Magnetization steps of spins 1 on a pair of 6-rings joined by one bond

All 12 sites have spin s = 1. H = Σ J Sᵢ·Sⱼ over 13 bonds:
J = 2 on 1–2, 1–6, 2–3, 3–4, 4–5, 5–6, 7–8, 7–12, 8–9, 9–10, 10–11, 11–12
J = 1 on 1–7
Bound the lowest energy E(S) of each total spin. With M the total Sᶻ, which M are provably the ground state's in H − hM?

Bounds on E(S) are rounded outwards (lower ones down, upper ones up), and the largest ε is rounded up. Gaps, steps and percentages come from the printed numbers.

The polarized state has E(12) = 12×2 + 1 = 25. A magnon Σ uᵢS⁻ᵢ lowers this by ε if εuᵢ = Σⱼ J sⱼ(uᵢ − uⱼ). Here Σⱼ J sⱼ is 5 on {1,7} and 4 on {2…6,8…12}, which leads to ε(ε − 2)³(ε − 6)³(ε − 8)(ε⁴ − 18ε³ + 100ε² − 168ε + 32) = 0. The largest ε is the top root of ε⁴ − 18ε³ + 100ε² − 168ε + 32, just under 8.5569. With each spin split into 2s spins 1/2, magnons are bosons whose hard cores and SᶻSᶻ repulsion (J > 0) only raise the energy, so E(12 − k) ≥ 25 − 8.5569k, and ε is the saturation field.

For S = 4, split H − 4M into solvable pieces, whose minima add up to a lower bound. S(A) sums the spins on the sites A, and a ⊗ b → c gives the sizes of two spins and of their sum. M′ is a piece's own M:
  1.5 S₁·S₂ − 1.5M′ is least at 1 ⊗ 1 → 0: 1.5×(−2) − 1.5×0 = −3; likewise S₁·S₆, S₇·S₈ and S₇·S₁₂
  0.5 S₁·S₇ − 0.5M′ is least at 1 ⊗ 1 → 0: 0.5×(−2) − 0.5×0 = −1
  2 S₂·S₃ − 2M′ is least at 1 ⊗ 1 → 0: 2×(−2) − 2×0 = −4; likewise S₅·S₆, S₈·S₉ and S₁₁·S₁₂
  2 S₃·S₄ − 2M′ is least at 1 ⊗ 1 → 0: 2×(−2) − 2×0 = −4; likewise S₄·S₅, S₉·S₁₀ and S₁₀·S₁₁
  0.25 S₁·S(2,6) − 0.5M′ is least at 1 ⊗ 2 → 1: 0.25×(−3) − 0.5×1 = −1.25; likewise S₇·S(8,12)
  0.25 S₁·S(2,6,7) is least at 1 ⊗ 3 → 2: 0.25×(−4) = −1; likewise S₇·S(1,8,12)
Bonds in several pieces get their full J: 1.5 + 2×0.25 = 2 on 1–2; 0.5 + 2×0.25 = 1 on 1–7 (and bonds equivalent by symmetry). The pieces' fields total 2×1.5 + 2×0.5 = 4 on 1, 7; 2 + 1.5 + 0.5 = 4 on 2, 6, 8, 12; 2×2 = 4 on 3, 4, 5, 9, 10, 11. The sum is −4×3 − 1 − 4×4 − 4×4 − 2×1.25 − 2×1 = −49.5, so at M = S, E(S) ≥ −49.5 + 4S.

A moment bound minimizes ⟨H⟩ requiring only ⟨O†O⟩ ≥ 0 for spin polynomials O of a given degree (at degree 3, scalars and vectors on connected sites), and that S² acts as S(S+1) in the moments used. From degree 2 it also uses two facts about a sector's lowest state: ⟨[H, Sᵢ·Sⱼ×Sₖ]⟩ = 0, and ⟨[O, [H, O]]⟩ ≥ 0 for O = Σ c Sᵢ·Sⱼ. At S = 4 the sizes are 19 (<0.1 s), 441 (0.5 s) and 845 (0.9 s) moments. Certified bounds on E(S), with the pieces retuned for each S:
S | multiplets | magnons ≥ | pieces ≥ | degree 1 ≥ | degree 2 ≥ | degree 3 ≥ | trial ≤
11 | 11 | 16.443 | 16.000 | −4.556 | 15.916 | 16.430 | 16.444
10 | 66 | 7.886 | 7.000 | −12.174 | 7.622 | 8.296 | 8.405
9 | 274 | −0.671 | −1.000 | −19.089 | 0.068 | 0.770 | 1.033
8 | 869 | −9.228 | −9.000 | −25.304 | −6.766 | −6.110 | −5.873
7 | 2211 | −17.785 | −17.000 | −30.819 | −12.879 | −12.275 | −11.913
6 | 4642 | −26.342 | −25.000 | −35.638 | −18.270 | −17.733 | −17.385
5 | 8162 | −34.899 | −29.500 | −39.762 | −22.937 | −22.482 | −22.071
4 | 12,078 | −43.456 | −33.500 | −43.193 | −26.876 | −26.498 | −26.167
3 | 14,938 | −52.013 | −37.000 | −45.931 | −30.083 | −29.766 | −29.373
2 | 15,026 | −60.569 | −37.000 | −47.976 | −32.528 | −32.268 | −31.971
1 | 11,298 | −69.126 | −37.000 | −49.330 | −34.176 | −33.976 | −33.677
0 | 4213 | −77.683 | −37.000 | −50.001 | −34.958 | −34.804 | −34.769

Relative to the spectrum's width, about 25 + 34.769 = 59.769, the worst gaps to the trial energies are 72% for magnons (at S = 0), 13% for pieces (at S = 3), 35% for degree 1 (at S = 11), 1.6% for degree 2 (at S = 7) and 0.69% for degree 3 (at S = 5).

M = S is lowest wherever its trial energy − hS is below the lower bound − hS′ of every other spin S′. That proves these steps below saturation:
  M = 0 between h = 0 and −33.976 + 34.769 = 0.793
  M = 1 between h = −33.677 + 34.804 = 1.127 and −32.268 + 33.677 = 1.409
  M = 2 between h = −31.971 + 33.976 = 2.005 and −29.766 + 31.971 = 2.205
  M = 4 between h = −26.167 + 29.766 = 3.599 and −22.482 + 26.167 = 3.685
  M = 6 between h = −17.385 + 22.482 = 5.097 and −12.275 + 17.385 = 5.11
  M = 8 between h = −5.873 + 12.275 = 6.402 and 0.77 + 5.873 = 6.643
  M = 9 between h = 1.033 + 6.11 = 7.143 and 8.296 − 1.033 = 7.263
  M = 10 between h = 8.405 − 0.77 = 7.635 and 16.443 − 8.405 = 8.038
  M = 11 between h = 16.444 − 8.296 = 8.148 and 25 − 16.444 = 8.556
The widest of these, at M = 0, spans 9.3% of the saturation field. The table leaves M = 3, 5 and 7 undecided. The graph is bipartite, so Lieb–Mattis gives S = 0 at h = 0 without any numerics.